Two-mode Rabi model: bounds on ⟨b†b⟩

A doublet (σz = ±1, σ₊ = σ₋† = |↑⟩⟨↓|) couples to untruncated oscillators a and b. In units of a's quantum,
H = a†a + b†b + 0.25σz + 0.6(ab + a†b†)(σ₊ + σ₋).
Enclose ⟨b†b⟩ in the lowest of the states that H connects to |0,0,↓⟩ (no quanta in a, none in b).

Bounds are rounded outwards (lower ones down, upper ones up), and pivots are rounded down. Widths come from the printed numbers.

abσ₊ annihilates |0,0,↓⟩, and a†b†σ₊ and a†b†σ₋ alternately generate |0,0,↓⟩, |1,1,↑⟩, |2,2,↓⟩, |3,3,↑⟩, |4,4,↓⟩, …. In this chain d(n) = ⟨n|H|n⟩ and β(n) = ⟨n−1|H|n⟩², counting sites from 0.
|2j,2j,↓⟩: d(2j) = 2j + 2j − 0.25 = 4j − 0.25, β(2j) = 0.36(2j)².
|2j+1,2j+1,↑⟩: d(2j+1) = (2j+1) + (2j+1) + 0.25 = 4j + 2.25, β(2j+1) = 0.36(2j+1)².
Thus d = −0.25, 2.25, 3.75, 6.25, 7.75, 10.25, 11.75, 14.25, … and β = 0, 0.36, 1.44, 3.24, 5.76, 9, 12.96, 17.64, ….

The lowest state is a trial state for H + εb†b, whose lowest level therefore obeys E(ε) ≤ E(0) + ε⟨b†b⟩. So E(0) is needed from above, and E(±ε) from below. The state ψ = (100, −27, 9, −3, 1) has Σψ² = 10820 and Σdψ² = −2500 + 1640.25 + 303.75 + 56.25 + 7.75 = −492, and the links subtract 2(2700√0.36 + 243√1.44 + 27√3.24 + 3√5.76) ≥ 3934.8, so ⟨H⟩ ≤ (−492 − 3934.8)/10820 ≤ −0.4091. Its own value of b†b, (729 + 162 + 27 + 4)/10820 ≈ 0.0852, is no bound.

For ε = 0.05, d(2j) = 4.1j − 0.25 and d(2j+1) = 4.1j + 2.3. For any weight q > 0, a link can lower the energy by at most qψ(n)² + (β/q)ψ(n−1)², by a completed square. So H ≥ diag R, with R(n) = d(n) − q(n) − β(n+1)/q(n+1) and q(0) = 0. The weights q(2j) = 1.6(2j) and q(2j+1) = 1.6(2j+1) give
R(2j) = 4.1j − 0.25 − 1.6(2j) − 0.225(2j+1) = 0.45j − 0.475,
R(2j+1) = 4.1j + 2.3 − 1.6(2j+1) − 0.225(2j+2) = 0.45j + 0.25.
Beyond site 4, R(n) ≥ R(6) = 0.875 ≥ x = −0.4055, so there the pivots of H − x, eliminated inwards by p(n) = d(n) − x − β(n+1)/p(n+1), are at least q(n). From q(5) = 8, rounding down:
p(4): 8.3555 − 9/8 → 7.2305
p(3): 6.8055 − 5.76/7.2305 → 6.0088
p(2): 4.2555 − 3.24/6.0088 → 3.7162
p(1): 2.7055 − 1.44/3.7162 → 2.318
p(0): 0.1555 − 0.36/2.318 → 0.0001
All are positive, so E(0.05) ≥ −0.4055.

For ε = −0.05, d(2j) = 3.9j − 0.25 and d(2j+1) = 3.9j + 2.2. The same q gives R(2j) = 0.25j − 0.475 and R(2j+1) = 0.25j + 0.15. Beyond site 4, R(n) ≥ R(6) = 0.275 ≥ x = −0.4137, and from q(5) = 8:
p(4): 7.9637 − 9/8 → 6.8387
p(3): 6.5137 − 5.76/6.8387 → 5.6714
p(2): 4.0637 − 3.24/5.6714 → 3.4924
p(1): 2.6137 − 1.44/3.4924 → 2.2013
p(0): 0.1637 − 0.36/2.2013 → 0.0001
So E(−0.05) ≥ −0.4137.

Hence ⟨b†b⟩ ≥ (−0.4055 + 0.4091)/0.05 = 0.072 and ⟨b†b⟩ ≤ (−0.4091 + 0.4137)/0.05 = 0.092. With more digits in the energies, and ⟨b†b⟩ ≈ 0.0822 as the scale:
last site kept | ε | lower | upper | width/⟨b†b⟩
2 | ±0.1 | 0.034 | 0.130 | 1.2
2 | ±0.01 | −0.36 | 0.52 | 11
2 | ±0.001 | −4.25 | 4.41 | 105
4 | ±0.1 | 0.076 | 0.089 | 0.16
4 | ±0.01 | 0.074 | 0.091 | 0.21
4 | ±0.001 | 0.00 | 0.16 | 1.9
10 | ±0.1 | 0.077 | 0.088 | 0.13
10 | ±0.01 | 0.0816 | 0.0827 | 0.013
10 | ±0.001 | 0.08212 | 0.08223 | 0.0013

The curvature −E″(0) ≈ 0.10 adds about 0.10|ε| to the width at small ε, while errors in the energies are divided by |ε|. From the row with last site 10 and ε = ±0.001, 0.08212 ≤ ⟨b†b⟩ ≤ 0.08223.